Densest packings on the rhombohedral lattice of chains that avoid given separations

The infinite rhombohedral lattice of chains consists of the integer points (x, y, z) with x − y ≡ z mod 3, with metric R² = 10x² + 10xy + 10y² + z². Each site has an occupation n = 0 or 1. Pairs fall into symmetry classes, and no two particles may form a pair of an excluded class.

class | R² | example | pairs per site
1 | 9 | (0,0,0) to (0,0,3) | 1
2 | 11 | (0,0,0) to (1,0,1) | 3
3 | 14 | (0,0,0) to (0,1,2) | 3
5 | 30 | (0,0,0) to (1,1,0) | 3
6 | 35 | (0,0,0) to (0,1,5) | 3

Bound the greatest density θ of this hard-core gas, over all configurations, when the excluded classes are {3, 5}, {1, 3, 5}, {1, 2, 3, 5} or {1, 2, 3, 5, 6}.

An inequality that holds in every state of a small cluster can be averaged over all the cluster's symmetry images. That makes it a linear constraint on θ = ⟨n⟩ in any configuration, periodic or not. Below, a, b, c, … are the values on a cluster's sites, in order, and brackets give the classes of their pairs.

Excluding {3, 5}.
On the pair a (0,0,0), b (0,1,2) [excluded], ⟨(1−a)(1−b)⟩ = 1 − 2θ ≥ 0. Hence θ ≤ 1/2.
On the triangle a (0,0,0), b (1,1,0), c (0,1,2) [all pairs excluded], only one particle fits, so 1 − 3θ ≥ 0. Hence θ ≤ 1/3.
On the tetrahedron a (0,0,0), b (1,1,0), c (−1,2,0), d (0,1,2) [all pairs excluded], only one particle fits, so 1 − 4θ ≥ 0. Hence θ ≤ 1/4.
With particles only at (0,0,0), with periods (0,0,3), (2,0,−1), (0,2,1) (4-site cell, space group R-3m), θ = 1/4 is attained.

Excluding {1, 3, 5}. The bound θ ≤ 1/4 still holds.
With particles only at (0,0,0), with periods (1,0,1), (−1,0,5), (−1,2,3) (4-site cell, space group C2/m), θ = 1/4 is attained.

Excluding {1, 2, 3, 5}.
On a (0,1,−1), b (0,0,0), c (1,1,0), d (−1,2,0), e (1,0,1), f (−1,1,1), g (0,2,1), k (0,1,2), l (0,0,3), m (1,1,3), o (−1,2,3), add these lines, whose means follow the arrows:
  −(a + b + c + d + e + f + g + l + m + o) − 2k → −12θ
Over 27 allowed states the least sum is −2, so 1 − 6θ ≥ 0. Hence θ ≤ 1/6.
With particles only where 2x − 5y + 4z ≡ 0 mod 18 (6-site cell, space group P-1), θ = 1/6 is attained.

Excluding {1, 2, 3, 5, 6}.
On a (1,0,−2), b (0,1,−1), c (0,0,0), d (1,1,0), e (−1,2,0), f (1,0,1), g (−1,1,1), k (0,2,1), l (0,1,2), m (0,0,3), o (1,1,3), p (0,1,5), add:
  2e + p − (a + b + c + d + f + g + k + l + m + o) → −7θ
  al + bm + bo − (fp + gp + kp) → 0, in a further class 4, with R² = 26
  ag + ak + co + dm − 2(em + eo) → 0, in a further class 8, with R² = 39
  ck + dg − 2ef → 0, in a further class 9, with R² = 41
  go + km − 2ae → 0, in a further class 10, with R² = 44
Over 35 allowed states the least sum is −1, so 1 − 7θ ≥ 0. Hence θ ≤ 1/7.
With particles only where x + y − 2z ≡ 0 mod 7 (7-site cell, space group P-1), θ = 1/7 is attained.

excluded classes | sites in the largest cluster that the bound uses | upper bound | packing's density | gap relative to that density
{3, 5} | 4 | 1/4 | 1/4 | 0
{1, 3, 5} | 4 | 1/4 | 1/4 | 0
{1, 2, 3, 5} | 11 | 1/6 | 1/6 | 0
{1, 2, 3, 5, 6} | 12 | 1/7 | 1/7 | 0